Quantum Max Cut on a graph with 7 vertices and 9 edges

On 7 qubits, hᵢⱼ = (1 − SWAPᵢⱼ)/2 projects on a singlet. Bound the top eigenvalue λ of Σ hᵢⱼ over the 9 edges 1–2, 1–3, 2–3, 3–4, 3–6, 3–7, 4–5, 5–6, 5–7.

Bounds are rounded outwards (lower ones down, upper ones up). Percentages come from the printed bounds, and the share of λ that the matching achieves is rounded down.

Any state's score bounds λ from below. A maximum cut, {1,2,4,6,7} | {3,5}, misses 1–2, and scores 8/2 as a product state. Singlets on the matching 1–2, 3–7, 4–5 leave 1/4 on the other edges, and score 3 + 6/4 = 4.5.

From above, a star of d edges has Σh ≤ (d+1)/2, so the positive parts of 2⟨h⟩ − 1 form a fractional matching. Its dual, yᵢ + yⱼ ≥ 1 with y = 1 on {1,3,5} (0 elsewhere), gives λ ≤ (9 + 3)/2 = 6.

Squares of Hermitian operators are nonnegative, and expand by h² = h and {hᵢⱼ, hᵢₖ} = (hᵢⱼ + hᵢₖ − hⱼₖ)/2.
  (2 − (h₃₄ + h₃₆ + h₃₇))² = 4 − 2(h₃₄ + h₃₆ + h₃₇) − 0.5(h₄₆ + h₄₇ + h₆₇), weight 3
  (2 − (h₄₅ + h₅₆ + h₅₇))² = 4 − 2(h₄₅ + h₅₆ + h₅₇) − 0.5(h₄₆ + h₄₇ + h₆₇), weight 3
  (3 − 2(h₁₂ + h₁₃ + h₂₃))² = 9 − 6(h₁₂ + h₁₃ + h₂₃), weight 1
The weighted sum is ≥ 0, with constant 3×4 + 3×4 + 9 = 33. Dropping non-edges, each coefficient of −h should reach 6:
  1–2: 6
  1–3, 2–3: 6
  3–4, 3–6, 3–7: 3×2 = 6
  4–5, 5–6, 5–7: 3×2 = 6
So λ ≤ 33/6 = 5.5.

An eigenstate of total spin 1/2 attains this, so λ = 5.5 exactly, and the stars are 9.1% off. At level k of a hierarchy, a semidefinite program finds the best sum of squares of degree-k polynomials in Paulis or swaps:
  Pauli level 1 (8 moments): λ ≤ 7.8751, 43% off
  swap level 1 (28 moments): λ ≤ 5.50001, <0.001% off

Total spin 7/2 scores 0. For each lower total spin S, the top eigenvalue, and its bound from swap level 1 with ⟨hS²⟩ = S(S+1)⟨h⟩ imposed:
  S = 5/2, irrep [6,1], dimension 7 − 1 = 6: x/2 ≈ 3.137, where x³ − 11x² + 33x − 21 = 0; bound 3.137
  S = 3/2, irrep [5,2], dimension 21 − 7 = 14: x/2 ≈ 4.957, where x³ − 16x² + 68x − 76 = 0; bound 4.960
  S = 1/2, irrep [4,3], dimension 35 − 21 = 14: 5.5; bound 5.501
Only S = 1/2 has a bound reaching λ.

By the printed squares alone, the matching achieves 4.5/5.5 ≥ 81.8% of λ.